Quantum free energy of scalar vibrations on the medial trellis lattice at T = 1/10

The infinite medial trellis lattice has sites A to E in each cell (r₁,r₂). The bonds are A–B, A–B(1,0), A–D(1,−1), A–E(0,−1), B–C, B–C(−1,0), C–D, C–E, D–E, D–E(−1,0) and their translates, where a bare letter means cell 0. Each site has one displacement u, with mass 2 on A, C and 1 on B, D, E. Bonds have energy ½κ(u − u′)², with κ = 1 on every bond. With ħ and Boltzmann's constant 1, bound W, the excess of the quantum over the classical free energy per mode.

Bounds are rounded outwards (lower ones down, upper ones up), and the gaps between them come from the printed numbers. The factor by which the site weights grow is rounded up to a multiple of 1/2.

W is the mean of g = T ln(sinh y/y), y = 5√x, over the eigenvalues x = ω² of D, the matrix of force constants with each row divided by the mass of its site. As a sum of T ln(1 + x/ν²) over Matsubara frequencies ν, g(x) has derivatives of alternating sign. The absolute entries of D map the site weights (2, 3, 2, 6, 6) to (13, 20, 13, 40, 40), at most 7 times as much, so x ≤ 7.

Each of the two sites A and C has four springs to mass 1, so Dᵢᵢ = 2 and (D²)ᵢᵢ = 2² + 4×1/2 = 6.
Site B has four springs to mass 2, so Dᵢᵢ = 4 and (D²)ᵢᵢ = 4² + 4×1/2 = 18.
Each of the two sites D and E has two springs to mass 2 and two springs to mass 1, so Dᵢᵢ = 4 and (D²)ᵢᵢ = 4² + 2×1/2 + 2×1 = 19.

For k = 0, 1, …, the moments mₖ = ⟨xᵏ⟩ begin 1, 16/5, 68/5, 322/5, 1606/5, 8261/5, 43418/5, 92797/2. The means of (7 − x)xᵏ begin 19/5, 44/5, 154/5, 648/5, 2981/5, 14409/5.

A Gauss, Radau or Lobatto rule replaces the spectrum by a few weighted nodes with the same moments up to order K, fixing none, one or both ends of x's range as nodes. The others are the roots of a polynomial that is orthogonal under the weight which vanishes at those ends. The rule integrates a Hermite interpolant of g, whose remainder has one sign, so rules with a node at 0 give lower bounds and the others upper bounds.
K = 1: Lobatto gives (19/35) g(0) + (16/35) g(7), so W ≥ 0.455.
   Gauss gives g(16/5), so W ≤ 0.607.
K = 2: Radau gives (21/85) g(0) + (64/85) g(17/4), so W ≥ 0.548.
   Radau gives (361/445) g(44/19) + (84/445) g(7) ≈ 0.3964 + 0.1879, so W ≤ 0.585.
K = 3: Lobatto gives (9/49) g(0) + (176/245) g(7/2) + (24/245) g(7) ≈ 0 + 0.4616 + 0.0975, so W ≥ 0.559.
   Gauss, from the roots of 14x² − 87x + 88, gives 0.4747 g((87 − √2641)/28) + 0.5253 g((87 + √2641)/28) ≈ 0.153 + 0.421, so W ≤ 0.574.
K = 4: Radau, from the roots of 132x² − 950x + 1381, gives (681/6905) g(0) + 0.4645 g(2.021) + 0.4369 g(5.175) ≈ 0 + 0.2069 + 0.3604, so W ≥ 0.5673.
   Radau, from the roots of 495x² − 2768x + 2398, gives 0.40975 g(1.0717) + 0.5528 g(4.520) + 0.03743 g(7) ≈ 0.1163 + 0.4187 + 0.0373, so W ≤ 0.5723.
K = 5: Lobatto, from the roots of 2398x² − 15686x + 19585, gives 0.07473 g(0) + 0.421298 g(1.68008) + 0.484218 g(4.86120) + 0.0197576 g(7) ≈ 0 + 0.165102 + 0.384025 + 0.019665, so W ≥ 0.5687.
   Gauss, from the roots of 1362x³ − 12804x² + 32903x − 18868, gives 0.30384 g(0.80285) + 0.36466 g(3.1915) + 0.33150 g(5.4065) ≈ 0.0695 + 0.2206 + 0.2811, so W ≤ 0.5712.
K = 6: Radau, from the roots of 9434x³ − 101112x² + 317321x − 260673, gives 0.04918 g(0) + 0.3505 g(1.284) + 0.3481 g(3.866) + 0.25220 g(5.5687) ≈ 0 + 0.1135 + 0.2385 + 0.2178, so W ≥ 0.5698.
   Radau, from the roots of 102446x³ − 869902x² + 1953817x − 967792, gives 0.2556 g(0.6902) + 0.3310 g(2.665) + 0.4036 g(5.136) + 0.009818 g(7) ≈ 0.0521 + 0.1777 + 0.3314 + 0.0098, so W ≤ 0.5710.

Gaps are relative to the last row's midpoint, W ≈ 0.570, and some odd K are skipped.
K | W ≥ | W ≤ | gap/W
6 | 0.5698 | 0.5710 | 0.21%
7 | 0.57003 | 0.57060 | 0.10%
8 | 0.57022 | 0.57052 | 0.053%
10 | 0.570357 | 0.570433 | 0.013%
12 | 0.570383 | 0.570407 | 0.0042%
14 | 0.5703915 | 0.5703983 | 0.0012%
16 | 0.5703939 | 0.5703962 | 0.00040%
18 | 0.57039466 | 0.57039534 | 0.00012%
19 | 0.57039477 | 0.57039518 | 7.2×10⁻⁵%
These rules and 20 exact moments took 0.2 s. The Wigner–Kirkwood series begins 4/3 − 85/18 + 2875/81 − 501875/1512 ≈ −299.8, with growing terms. At K = 8, knowing only x ≤ 14 gives W ≤ 0.57056, and having no ceiling W ≤ 0.57060, which multiply the gap by 1.1 and 1.3.

Doubling the mass of every D changes the moments to 1, 14/5, 53/5, 227/5, 2061/10, …, and K = 19 then gives 0.52140761 ≤ W′ ≤ 0.52140784. The reduced isotopic partition-function ratio r per D has ln r = 5(W − W′)/T, so 2.449346 ≤ ln r ≤ 2.449379, where Bigeleisen and Mayer's first-order formula gives 8.33.